Frustrating spins 5/2 on an offset stack of two triangles

All 6 sites have spin s = 5/2. H = Σ J Sᵢ·Sⱼ over 9 bonds:
J = 4 on 1–2, 2–3, 4–5, 5–6
J = 1 on 2–4, 3–5
J = x on 1–3, 3–4, 4–6
As x rises from 0, bound the first point x* at which the ground state's total spin changes.

Bounds are rounded outwards (lower ones down, upper ones up), and the intercepts and slopes of the states' lines are rounded up. Percentages come from the printed bounds.

Write H = A + xB. For x ≤ 0, Lieb–Mattis applies to the sublattices {1,3,4,6} and {2,5}, of spins 4×5/2 = 10 and 2×5/2 = 5, so S = 5. Let E be the lowest energy with S = 5, and F that of the other 15 sectors. Certified diagonalization (0.5 s) gives, at x = 0:
S | multiplets | energy ≥ | slope ⟨B⟩ ≤
1 | 315 | −112.670 | 9.085
2 | 475 | −116.430 | 11.618
3 | 575 | −120.745 | 14.046
4 | 609 | −125.272 | 16.260
5 | 581 | −129.842 | 18.270
6 | 505 | −115.469 | 18.363
7 | 405 | −99.021 | 18.387
8 | 300 | −80.326 | 18.428
The 8 sectors left out have energy ≥ −110.212.

Split B into solvable pieces, with S(…) summing spins:
  0.5 S₃·S(1,4) ≥ −0.5×(5/2)×(5 + 1) = −7.5; likewise S₄·S(3,6)
  0.5 S₁·S₃ ≥ −0.5×(5/2)×(5/2 + 1) = −4.375; likewise S₄·S₆
Pairs in several pieces get their full J: 2×0.5 = 1 on 1–3, 3–4 (and pairs equivalent by symmetry). So B ≥ −2×7.5 − 2×4.375 = −23.75. By Weyl, F ≥ −125.272 − 23.75x while E's state at x = 0 gives E ≤ −129.841 + 18.27x, so x* ≥ 4.569/42.02 ≥ 0.108.

E and F are concave, so they lie above their chords and below their states' lines ⟨A⟩ + x⟨B⟩. The spin holds while one of E's lines is under F's chords, and has changed once one of F's lines is under E's chords. A coarse scan first finds the spin changed at x = 1.5, so start there.
x = 1.5: E ≥ −102.675 with line −129.448 + 17.85x, and F ≥ −104.18 (S = 4) with line −119.05 + 9.915x.
  −129.448 + 17.85x minus F's chord is −4.176 at 0 and 1.507 at 1.5, so x* ≥ 1.5×4.176/5.683 ≥ 1.10.
  −119.05 + 9.915x minus E's chord is 10.792 at 0 and −1.5025 at 1.5, so x* ≤ 1.5×10.792/12.2945 ≤ 1.32.
x = 1.2: E ≥ −108.054 with line −129.648 + 17.996x, and F ≥ −107.327 (S = 4) with line −120.917 + 11.326x.
  [0, 1.2] is safe: at worst, at 1.2, −108.052 < −107.327.
  −129.648 + 17.996x minus F's chord is −0.7258 at 1.2 and 1.526 at 1.5, so x* ≥ 1.2 + 0.3×0.7258/2.2518 ≥ 1.296.
  −120.917 + 11.326x minus E's chord is 0.7282 at 1.2 and −1.253 at 1.5, so x* ≤ 1.2 + 0.3×0.7282/1.9812 ≤ 1.311.
x = 1.32: E ≥ −105.8966 with line −129.583 + 17.9444x, and F ≥ −106.0163 (S = 4) with line −119.9649 + 10.5673x.
  −129.583 + 17.9444x minus F's chord is −0.72272 at 1.2 and 0.119908 at 1.32, so x* ≥ 1.2 + 0.12×0.72272/0.842628 ≥ 1.3029.
  −119.9649 + 10.5673x minus E's chord is 0.76986 at 1.2 and −0.119464 at 1.32, so x* ≤ 1.2 + 0.12×0.76986/0.889324 ≤ 1.3039.

So 1.3029 ≤ x* ≤ 1.3039. The width is 0.077% of the lower end, and Weyl's bound reached 8.3% of that end. Classical spins start to cant near 1.33. Further diagonalization finds a ground state with S = 4 at x = 1.31 and 1.5; S = 2 at x = 2; S = 0 at x = 3; S = 1 at x = 5; S = 0 at x = 10.